Local-energy lower bounds in the M = 0⁺ sector of charges −1, −1, +2 with masses 2, 1, 1 in a plane

Particles 1, 2 and 3 have charges −1, −1, +2 and masses 2, 1, 1, and move in a continuous plane, with 1/r potentials. With ħ = 1,
H = p₁²/4 + p₂²/2 + p₃²/2 − 2/r₁ − 2/r₂ + 1/r₁₂,
where r₁ and r₂ are measured from particle 3 and p₃ = −p₁ − p₂.
The M = 0⁺ sector has angular momentum 0 and even parity under reflection. Its continuum starts at E∞ = −16/3, the 1s energy of the pair (1, 3), whose reduced mass is 2/3. Bound the bottom E₁ of its spectrum from below without knowing any higher level, with gaps relative to the binding energy B = E∞ − E₁.

Bounds and the final range are rounded outwards (lower ends down, upper ends up). Gaps come from the printed numbers.

Barta's inequality. Take φ = exp(−S), which needn't be normalizable. Writing ψ = φf gives ⟨H⟩ = ∫ |φ|² Σᵢ|∇ᵢf|²/(2mᵢ) + ⟨Hφ/φ⟩, so E₁ is at least the infimum of the local energy Hφ/φ = V + Σᵢ(ΔᵢS − |∇ᵢS|²)/(2mᵢ). The poles of the potential V cancel if S's slope in each distance is exactly that pair's reduced mass times its attraction, divided by ½ (in a plane), here (2/3) × 2/0.5, 0.5 × 2/0.5 and −(2/3) × 1/0.5. That gives S₀ = (8/3)r₁ + 2r₂ − (4/3)r₁₂ and, with θᵢ the angle at particle i,
Hφ/φ = −32/3 + (16/9) cos θ₁ + (8/3) cos θ₂ − (16/3) cos θ₃.
This is least on a straight line, since a stationary triangle would need all three cosines' coefficients to share a strict sign. With particle 1, 2 or 3 in the middle it is −136/9, −152/9 or −8/9, so E₁ ≥ −152/9. Dropping the repulsion and p₃² gives −24, which is worse. From above, 126 Hylleraas terms give E₁ ≤ −7.180, which sets the scale B ≈ 1.847.

Cubic corrections. Take S = S₀ + P/(ℓ² + r₁² + r₂²) with ℓ = 1, where the cubic P leaves those slopes unchanged wherever two particles meet. Hφ/φ is concave in P, so the best P solves a convex problem. Its terms were dropped one at a time, always the one least missed on a sample of triangles. The table admits them in the reverse order, and gives the best bound so far:
term added | E₁ ≥ | gap/B
r₁₂² | −152/9 | 5.3
r₁(r₂² − r₁₂²) | −15.13 | 4.3
r₂³ | −12.67 | 3.0
r₁³ | −12.13 | 2.7
r₂(r₁² − r₁₂²) | −12.07 | 2.6
r₁₂³ | −11.9 | 2.6
[r₁r₂(r₁ + r₂ − r₁₂) + r₁₂(r₁² + r₂²)/2] | −11.17 | 2.2
r₂² | −11.07 | 2.1
r₁₂(r₁² − r₂²) | −10.87 | 2.0
r₁² | −10.85 | 2.0
With all the terms, ℓ = 0.2 gives −12.65, ℓ = 0.5 gives −11.24 and ℓ = 3 gives −13.06.

Certificates. Clearing denominators turns Hφ/φ − E into a polynomial of degree 11, and its Bernstein coefficients are checked to be nonnegative on boxes of size and shape that cover all triangles, however large. With P's coefficients rounded, which can cost a little,
P = 1.6r₁₂² − 0.51r₂³ − 0.77r₁(r₂² − r₁₂²) proves E₁ ≥ −12.69;
P = 1.9r₁₂² − 0.33r₁³ − 0.65r₂³ − 0.32r₁(r₂² − r₁₂²) proves E₁ ≥ −12.17;
P = 0.451r₂² + 1.92r₁₂² − 2.04r₁³ − 1.49r₂³ − 1.19r₁₂³ − 1.24r₁(r₂² − r₁₂²) − 1.82r₂(r₁² − r₁₂²) + 0.821r₁₂(r₁² − r₂²) + 1.98[r₁r₂(r₁ + r₂ − r₁₂) + r₁₂(r₁² + r₂²)/2] proves E₁ ≥ −10.88. On a few triangles, the local energy of S₀ compares as follows with that for the last P, whose three parts use the unrounded slopes:
r₁, r₂, r₁₂ | Hφ/φ for S₀ | S's three slopes | V | terms linear in S | quadratic term | Hφ/φ
0.3, 0.6, 0.3 | −15.1 | 2.54, 1.43, −0.246 | −6.67 | 7.61 | −10.49 | −9.55
0.3, 0.6, 0.9 | −0.9 | 2.68, 1.30, 0.782 | −8.9 | 6.3 | −6.1 | −8.7
0.6, 0.3, 0.3 | −16.9 | 1.66, 2.03, −0.0123 | −6.67 | 9.79 | −9.55 | −6.43
0.6, 0.9, 1.2 | −5.8 | 2.27, 0.653, 0.926 | −4.7 | 0.5 | −5.8 | −10.0
0.6, 3, 3 | −8.4 | 3.09, −0.0729, 0.136 | −3.7 | 3.9 | −7.2 | −7.0
0.9, 1.2, 1.5 | −7.5 | 2.03, 0.421, 0.882 | −3.2 | −0.2 | −4.7 | −8.1
1.5, 0.6, 1.2 | −13.3 | 0.600, 1.85, 1.13 | −3.8 | 3.7 | −5.1 | −5.2
1.8, 2.4, 3 | −7.5 | 2.23, 0.260, 0.394 | −1.6 | −0.3 | −4.3 | −6.2

What holds the cubic bound down at ℓ = 1. The dual optimum (uncertified) is a distribution over the triangles where Hφ/φ is least. Each row merges nearby triangles and shows the heaviest:
weight | r₁, r₂, r₁₂
35% | 0.59, 0.63, 1.10
34% | 0.213, 0.213, ≈ 0 (flat)
9% | infinitely large, as 1.00 : 1.00 : ≈ 0 (flat)
8% | 0.012, 0.462, 0.450 (flat)
5% | infinitely large, as 1.00 : ≈ 0 : 1.00 (flat)
5% | 0.511, ≈ 0, 0.511 (flat)
4% | all others

Higher degrees. Take S = S₀ + P/(ℓ² + r₁² + r₂²)ⁿ, with P of degree 2n + 1 and ℓ from a coarse scan:
n | coefficients | ℓ | E₁ ≥ | gap/B | seconds
1 | 10 | 1 | −10.85 | 2.0 | 0.6
2 | 40 | 0.7 | −7.849 | 0.36 | 3
3 | 98 | 0.5 | −7.334 | 0.083 | 30
So −7.334 ≤ E₁ ≤ −7.180. The binding energy lies between 1.846 and 2.001.